Counting the levels of a Cornell potential with a softened coupling for charmonium

In the continuum in three dimensions, H = −0.625∇² + V(r), in GeV and GeV⁻¹, for two quarks of mass 1.6, with V(r) = −0.6(1 − e^(−4r))/r + 0.16r. For E = 1.7, 1.4 and 1, limit the number N(ℓ) of levels below E with angular momentum ℓ, and the total Σ(2ℓ + 1)N(ℓ).

Limits and their constants are rounded outwards to the digits shown (lower ones down, upper ones up), before being turned into whole counts. The tables' limits and the percentages come from the printed numbers.

In t = ln r, N(ℓ) counts the levels of −d²/dt² − q below −λ², where λ = ℓ + ½ and q = r²(E − V)/0.625. At E = 1.7, q = 0.032r(30 + 85r − 8r² − 30e^(−4r)), which peaks at r ≈ 7.3 and vanishes at 11.0. As q ≤ 52.38 ≤ 7.5², only ℓ ≤ 6 can count (Hardy). Each nodal interval needs its own share of ∫q₊^p dt, where q₊ = max(q, 0) (Bargmann for p = 1, otherwise Glaser–Martin–Grosse–Thirring):
∫q₊ dt ≈ 61.303, times 1/2, gives N ≤ 30.66/λ
∫q₊² dt ≈ 2146.4, times 3/16, gives N ≤ 402.5/λ³
∫q₊⁴ dt ≈ 4047800, times 945/8192, gives N ≤ 467000/λ⁷
∫√q₊ dt ≈ 13.226, times 2/π, gives N ≤ 8.42, as V is monotonic (Calogero–Cohn)
Solvable wells in t, with y ∝ r^b, give both limits. Morse's c + A(2y − y²) has ⌈(√A − √(λ² − c))/|b| − ½⌉ levels. A negative count means none. Interval arithmetic proves:
(a) Aimed at ℓ = 0, y = (r/7.3)² allows q ≥ 52(2y − y²), so N ≥ ⌈3.105 − λ/2⌉.
(b) Aimed at ℓ = 0, y = (r/7.3)^(3/2) allows q ≤ 53(2y − y²), so N ≤ ⌈4.354 − 2λ/3⌉.
The table has the three integral limits that depend on λ, which are to be rounded down, and the lettered ones, which are to be rounded up. Then come the range that all the limits prove, Calogero and Cohn's included, and the true N from a validated node count.
ℓ | p=1 | p=2 | p=4 | (a) | (b) | proved | N
0 | 61.4 | 3220 | 59800000 | 2.85 | 4.03 | 3–5 | 4
1 | 20.5 | 120 | 27400 | 2.35 | 3.36 | 3–4 | 3
2 | 12.3 | 25.8 | 766 | 1.85 | 2.69 | 2–3 | 3
3 | 8.76 | 9.39 | 72.6 | 1.35 | 2.03 | 2–3 | 2
4 | 6.82 | 4.42 | 12.5 | 0.85 | 1.36 | 1–2 | 2
5 | 5.58 | 2.42 | 3.07 | 0.35 | 0.69 | 1 | 1
6 | 4.72 | 1.47 | 0.96 | −0.15 | 0.03 | 0 | 0
The total, 71, is bracketed by 3 + 9 + 10 + 14 + 9 + 11 = 56 and 5 + 12 + 15 + 21 + 18 + 11 = 82. For ℓ ≤ 6, Bargmann alone allows 398, and all the integrals 186. Numerically, as λ rises from ½, N drops at λ ≈ 1.25, 2.97, 4.68 and 6.39. These have Σλ ≈ 15.29 and Σλ³ ≈ 391.6, which are 50% and 97% of their Lieb–Thirring limits, 30.66 and 402.5.

At E = 1.4, q = 0.064r(15 + 35r − 4r² − 15e^(−4r)), which peaks at r ≈ 6.0 and vanishes at 9.16. As q ≤ 31.11 ≤ 6.5², only ℓ ≤ 5 can count. The integrals are about 36.943, 766.50, 509190 and 10.347, so N ≤ 18.48/λ, 143.8/λ³, 58740/λ⁷ and 6.59.
(a) Aimed at ℓ = 0, y = (r/6)² allows q ≥ 31(2y − y²), so N ≥ ⌈2.283 − λ/2⌉.
(b) Aimed at ℓ = 0, y = (r/6)^(3/2) allows q ≤ 32(2y − y²), so N ≤ ⌈3.272 − 2λ/3⌉.
ℓ | p=1 | p=2 | p=4 | (a) | (b) | proved | N
0 | 36.96 | 1160 | 7520000 | 2.03 | 2.94 | 3 | 3
1 | 12.4 | 42.7 | 3440 | 1.53 | 2.28 | 2–3 | 2
2 | 7.40 | 9.21 | 96.3 | 1.03 | 1.61 | 2 | 2
3 | 5.28 | 3.36 | 9.13 | 0.53 | 0.94 | 1 | 1
4 | 4.11 | 1.58 | 1.58 | 0.03 | 0.28 | 1 | 1
5 | 3.36 | 0.87 | 0.39 | −0.47 | −0.39 | 0 | 0
The total, 35, is bracketed by 3 + 6 + 10 + 7 + 9 = 35 and 3 + 9 + 10 + 7 + 9 = 38.

At E = 1, q = 0.064r(15 + 25r − 4r² − 15e^(−4r)), which peaks at r ≈ 4.4 and vanishes at 6.80. As q ≤ 13.4 ≤ 4.5², only ℓ ≤ 3 can count. The integrals are about 16.4485, 146.55, 17999 and 7.0025, so N ≤ 8.225/λ, 27.48/λ³, 2077/λ⁷ and 4.46.
(a) Aimed at ℓ = 2, y = (r/4.2)^(3/2) allows q ≥ −5.95 + 19(2y − y²), so N ≥ ⌈2.405 − 2√(λ² + 5.95)/3⌉.
(b) Aimed at ℓ = 0, y = (r/4.6)² allows q ≥ 13(2y − y²), so N ≥ ⌈1.302 − λ/2⌉.
(c) Aimed at ℓ = 0, y = (r/4.4)^(3/2) allows q ≤ 14(2y − y²), so N ≤ ⌈1.995 − 2λ/3⌉.
ℓ | p=1 | p=2 | p=4 | (a) | (b) | (c) | proved | N
0 | 16.5 | 220 | 266000 | 0.74 | 1.05 | 1.67 | 2 | 2
1 | 5.49 | 8.15 | 122 | 0.49 | 0.55 | 0.995 | 1 | 1
2 | 3.29 | 1.76 | 3.41 | 0.07 | 0.05 | 0.33 | 1 | 1
3 | 2.35 | 0.65 | 0.33 | −0.44 | −0.45 | −0.33 | 0 | 0
The total is exactly 2 + 3 + 5 = 10.